Weighted clusters for the transverse-field Ising ferromagnet on a modulated diamond lattice, J = (−1, −0.8), h = 1.5

Spins 1/2 with Pauli matrices X, Y, Z sit on an infinite diamond lattice with a periodic pattern of couplings. Its 3D cell has eight sites (A1 to A8), and A7(0,−1,0) is A7 shifted by (0,−1,0) cells. Each cell's 16 bonds form two symmetry classes:
class 1, J₁ = −1: A1–A3, A2–A4, A5–A8, A6–A7 (making dimers)
class 2, J₂ = −0.8: A1–A2, A1–A7(0,−1,0), A1–A8(−1,0,0), A2–A5, A2–A6(0,0,1), A3–A4(−1,0,0), A3–A5(−1,0,−1), A3–A6, A4–A7, A4–A8(0,1,0), A5–A7(0,−1,1), A6–A8(−1,1,−1) (making a connected net)
H = Σ J ZᵢZⱼ − h Σ Xᵢ counts each bond once, with h = 1.5. Bound the ground-state energy per site, e.

Bounds are rounded outwards (lower ones down, upper ones up), and a tiny safety margin can shift even round values. Gaps and percentages come from the printed numbers.

Let z₁, z₂ be the means of ⟨ZZ⟩ over each class and x that of ⟨X⟩ over the sites. Then e = −0.5 z₁ − 1.2 z₂ − 1.5 x. A site's X term anticommutes with its half of its bonds, of norm 1.7. Their squares add, so e ≥ −√(1.5² + 1.7²) ≥ −2.2672.

Any state bounds e from above. These repeat a unit along the given cell vectors, perhaps with commuting or disjoint gates on top, so that interval arithmetic can evaluate them on the infinite lattice.
optimized unit | repeated by | e ≤
eight unentangled spins | (1,0,0) (0,1,0) (0,0,1) | −2.0308
eight spins with 16 commuting gates exp(−iθSᶻSᶻ), one a bond, in local axes | (1,0,0) (0,1,0) (0,0,1) | −2.0363
one 16-site cluster | (1,1,0) (1,0,1) (0,1,1) | −2.0344
one 16-site cluster joined by four 4-site gates | (1,1,0) (1,0,1) (0,1,1) | −2.0362

For Anderson's cluster bound, spread one cell's total couplings, −4 for z₁, −9.6 for z₂ and −12 for x, over the matching terms in a cluster, to make an operator W. Averaged over its symmetry copies, ⟨W⟩ = 8e in the ground state, so e ≥ λ/8 for its lowest eigenvalue λ. The weights can be tuned, and other terms added with weights that cancel over equivalent places, since neither changes that average. These are four of 31 clusters tried with tuned weights, each the best trade-off of bound and simplicity in its size range, except II, picked as a weaker contrast:
I, a class-2 bond with four of its six neighbours: A1, A2, A3, A4, A5, A8(−1,0,0)
II, a hexagon: A1, A2, A4, A7, A6, A3
III, a class-1 bond with its six neighbours: A1, A3, A2, A6, A4(−1,0,0), A7(0,−1,0), A8(−1,0,0), A5(−1,0,−1)
IV, A1 with its four neighbours and six further sites: A1, A3, A2, A7(0,−1,0), A8(−1,0,0), A4, A5(−1,0,0), A6(0,−1,0), A6, A4(−1,0,0), A5(−1,0,−1)

The table has certified lower bounds on e, with the number of free weights in brackets. The gap is from a row's best bound to the best trial state's energy, relative to that energy's magnitude, 2.0363.
cluster | sites | bonds by class | equal weights | tuned weights | added pair terms | added three-site terms | gap | seconds
I | 6 | 2+3 | −2.1490 | −2.0573 (3) | −2.0551 (8) | −2.0551 (15) | 0.92% | 0.2
II | 6 | 3+3 | −2.0856 | none free | none free | none free | 2.4% | <0.1
III | 8 | 1+6 | −2.1929 | −2.0440 (1) | none free | none free | 0.38% | 0.1
IV | 11 | 4+6 | −2.1446 | −2.0410 (6) | −2.0388 (25) | −2.0385 (123) | 0.11% | 46
On IV, tuned weights close 96% of the gap from −2.1446, added pair terms 2.0% and added three-site terms 0.28%.

Number the sites of III from 1 to 8. Each row's terms share its weight evenly.
for | terms | equal weight | mean in a ground state of that W | tuned weight
z₁ | 1–2 | −4 | 0.935 | −4
z₂ | 1–3, 1–6, 1–7, 2–4, 2–5, 2–8 | −9.6 | 0.686 | −9.6
x | 1, 2 | −3 | 0.258 | −7.9
x | 3, 4, 5, 6, 7, 8 | −9 | 0.716 | −4.1
Equal weights let x be 0.258 on site 1 but 0.716 on the equivalent site 3. Tuning gives these two terms the weights −4.0 and −0.68, and both means become 0.484 in a mixture of the tuned W's lowest states. With these rounded weights, interval Cholesky factorization proves W ≥ −16.3520, so e ≥ −2.0440.

The best lower bound is the table's entry for IV with added three-site terms, whose certificate isn't printed. So −2.0385 ≤ e ≤ −2.0363, which is 0.0055 to 0.0077 below the unentangled state's −2.0308. Quantum Monte Carlo on 1728 sites at temperature 1/10 gives an uncertified −2.0370 ± 0.0005.
uncertified mean | optimum of cluster IV | best trial state | difference × coefficient in e
z₁ | 0.7871 | 0.7975 | −0.0052
z₂ | 0.7873 | 0.7948 | −0.0090
x | 0.4667 | 0.4559 | 0.0162
The last column adds up to 0.0020, which differs from cluster IV's gap of 0.0022 owing to rounding.

Retuning cluster IV, without added terms, at other values of h gives these bounds, beside its uncertified means:
h | e ≥ | z₁ | z₂ | x
0 | −1.7001 | 1.00 | 1.00 | 0.00
0.5 | −1.7369 | 0.98 | 0.98 | 0.15
1 | −1.8489 | 0.91 | 0.91 | 0.30
2 | −2.3291 | 0.56 | 0.56 | 0.69
2.5 | −2.7184 | 0.34 | 0.35 | 0.85
3.5 | −3.6318 | 0.18 | 0.18 | 0.95
Used as a trial state at another h, the original ground state has energy e + (−x)(h − 1.5), which can't be below that row's bound. Since e ≤ −2.0363, h = 2 gives x ≤ (−2.3291 + 2.0363)/(−0.5) ≤ 0.586 and h = 1 gives x ≥ (−1.8489 + 2.0363)/0.5 ≥ 0.374.